Is there a gap in a qubit chain with the moves 001 ↔ 010 and 011 ↔ 101?

Each site of an infinite chain has the states |0⟩, |1⟩, and H = Σhᵢ, where hᵢ acts on 3 consecutive sites as P₁ + P₂ + 2P₃, with orthogonal projectors on
P₁: 2|001⟩ − |010⟩
P₂: 3|011⟩ − |101⟩
P₃: the span of |100⟩, |110⟩, |111⟩
Bound Δ, the infimum of the positive spectrum over all finite defects and domain walls between zero-energy states.

All bounds are rounded outwards (lower ones down, upper ones up). The percentage width comes from the printed bounds, as does the percentage after “at least”, which is rounded down.

The moves conserve the count N(1). Up to period 3, the repeating pattern on which no term acts is 0.

Upper bounds. H maps a finite defect in such patterns only to other shapes and positions of it, and any positive level among these is at least Δ (z is the Bloch phase per step, tried at ±1). A search of hundreds of defects for low levels gave this example:
- …000 1 000… only hops, in steps of 1. On it 5H = 15 − 2z − 2z⁻¹. At z = 1 this is 11/5.

On 4 sites, h₁+h₂ splits the strings on which it acts into connected classes:
0001 0010 0100: [[4,−2,0], [−2,5,−2], [0,−2,11]]/5, characteristic polynomial 25x³ − 100x² + 111x − 32, eigenvalues 0.451, 1.22, 2.33
0011 0101: [[17,−7], [−7,3]]/10, characteristic polynomial 50x² − 100x + 1, eigenvalues (10 − 7√2)/10, (10 + 7√2)/10
0110 1001 1010: [[29,0,−3], [0,28,−4], [−3,−4,3]]/10, characteristic polynomial 50x³ − 300x² + 479x − 86, eigenvalues 0.205, 2.84, 2.96
0111 1011 1101: [[29,−3,0], [−3,10,−3], [0,−3,21]]/10, characteristic polynomial 100x³ − 600x² + 1091x − 564, eigenvalues 0.882, 2.17, 2.95
1000: 2
1100 (and 2 more with this spectrum): 4

On 5 sites, h₁+h₂+h₃ has these classes:
00001 00010 00100 01000: [[4,−2,0,0], [−2,5,−2,0], [0,−2,15,−2], [0,0,−2,11]]/5, characteristic polynomial 25x⁴ − 175x³ + 407x² − 361x + 96, eigenvalues 0.462, 1.25, 2.06, 3.23
00011 00101 00110 01001 01010: [[17,−7,0,0,0], [−7,11,0,−4,0], [0,0,37,0,−7], [0,−4,0,30,−4], [0,0,−7,−4,5]]/10, eigenvalues 0.289, 0.601, 2.12, 3.14, …
00111 01011 01101 10011 10101: [[37,−7,0,0,0], [−7,12,−3,0,0], [0,−3,30,0,−3], [0,0,0,37,−7], [0,0,−3,−7,4]]/10, eigenvalues 0.225, 0.978, 3.06, 3.85, …
01100 10001 10010 10100: [[49,0,0,−3], [0,28,−4,0], [0,−4,30,−4], [−3,0,−4,23]]/10, characteristic polynomial 250x⁴ − 3250x³ + 15255x² − 30735x + 22482, eigenvalues 2.05, 2.61, 3.40, 4.94
01110 10110 11001 11010: [[49,−3,0,0], [−3,30,0,−3], [0,0,48,−4], [0,−3,−4,23]]/10, characteristic polynomial 100x⁴ − 1500x³ + 8149x² − 18881x + 15684, eigenvalues 2.13, 3.06, 4.86, 4.95
01111 10111 11011 11101: [[49,−3,0,0], [−3,30,−3,0], [0,−3,30,−3], [0,0,−3,41]]/10, characteristic polynomial 50x⁴ − 750x³ + 4141x² − 9969x + 8829, eigenvalues 2.65, 3.22, 4.18, 4.95
10000: 2
11000: 4
11100 (and 2 more with this spectrum): 6

A short certificate, checked exactly, is M = 0.75{h₁,h₂} + 0.18{h₂,h₃} + 0.07{h₃,h₄} + 0.3{h₁,h₃} + 0.7{h₂,h₄} + {h₁,h₄} + ΣᵢΣ_P aᵢ(P) g(P) Pᵢ ≥ 0, where h = Σg(P) P:
projector | g | a₁, a₂, a₃, a₄ | g − Σa
P₁ | 1 | 0.15, 0.2, 0.05, 0.02 | 0.58
P₂ | 1 | 0.6, −2, 1, 0.82 | 0.58
P₃ | 2 | 0.01, 0.95, 0.57, −0.11 | 0.58
The anticommutators have total weight 1 at each distance up to 3, as in H², and farther terms commute and have products ≥ 0. So the translates of M add up to at most H² − 0.58H, and Δ ≥ 0.58.

Lower bounds. Let εₘ be the least nonzero level of m consecutive terms with open ends. Terms more than 2 apart commute, so their products are ≥ 0, and ‖h‖ ≤ 2. Squaring the block and adding its translates, as Knabe did, then gives Δ ≥ (mεₘ − 2² × 2)/(m − 2), which no length below makes positive. More flexibly, a semidefinite program makes Σᵢⱼhᵢhⱼ/(m − |i − j|) − γΣhᵢ/m + Y⊗1 − 1⊗Y ≥ 0 on the block, where Y acts on the excited states of m − 1 terms, within each class of strings that they connect. Over all translates Y cancels and only distant products are missing, so H² ≥ γH and Δ ≥ γ.
m | largest matrix | εₘ ≥ | in the class of | unknowns in Y | γ | seconds
3 | 5 | 0.2252 | 00111 | 25 | fails (≈ −0.20) | 0.02
4 | 9 | 0.3101 | 000111 | 75 | 0.694 | 0.06
5 | 14 | 0.4325 | 0001111 | 231 | 0.932 | 0.1
6 | 28 | 0.4619 | 00000001 | 763 | 1.11 | 0.3
7 | 48 | 0.4619 | 000000001 | 2577 | 1.35 | 3
8 | 90 | 0.4619 | 0000000001 | – | not run | 0.06
9 | 165 | 0.4619 | 00000000001 | – | not run | 0.1

What mattered at m = 6. Each version of that inequality is limited by a worst block state (uncertified), whose products at distance 0, 1, … add up to about the best γ, in units of its energy. With Y = 0 it has 11, 7, 38, 24, 17, 3% of its energy on successive terms, whereas Y forces equal shares.
version | % of its energy in the leading parts of h | products by distance | γ
Y = 0 | P₃: 44, P₁: 44, P₂: 12 | 1.447, −0.439, −1.207, 0.489, 0.052, 0.014 | 0.354
no products beyond distance 2 | P₃: 48, P₁: 40, P₂: 12 | 1.483, −0.640, −1.042 | none
full | P₁: 50, P₃: 33, P₂: 17 | 1.331, −0.452, −0.939, 0.787, 0.213, 0.171 | 1.11

So 1.35 ≤ Δ ≤ 11/5, a width of 39% of the upper bound. The level ε₉ ≤ 0.4620, with ≈0, ≈0, ≈0, ≈0, ≈0, ≈0, 2, 60, 38% of its energy on successive terms, lies at least 65% below Δ: the ends put it inside the bulk gap.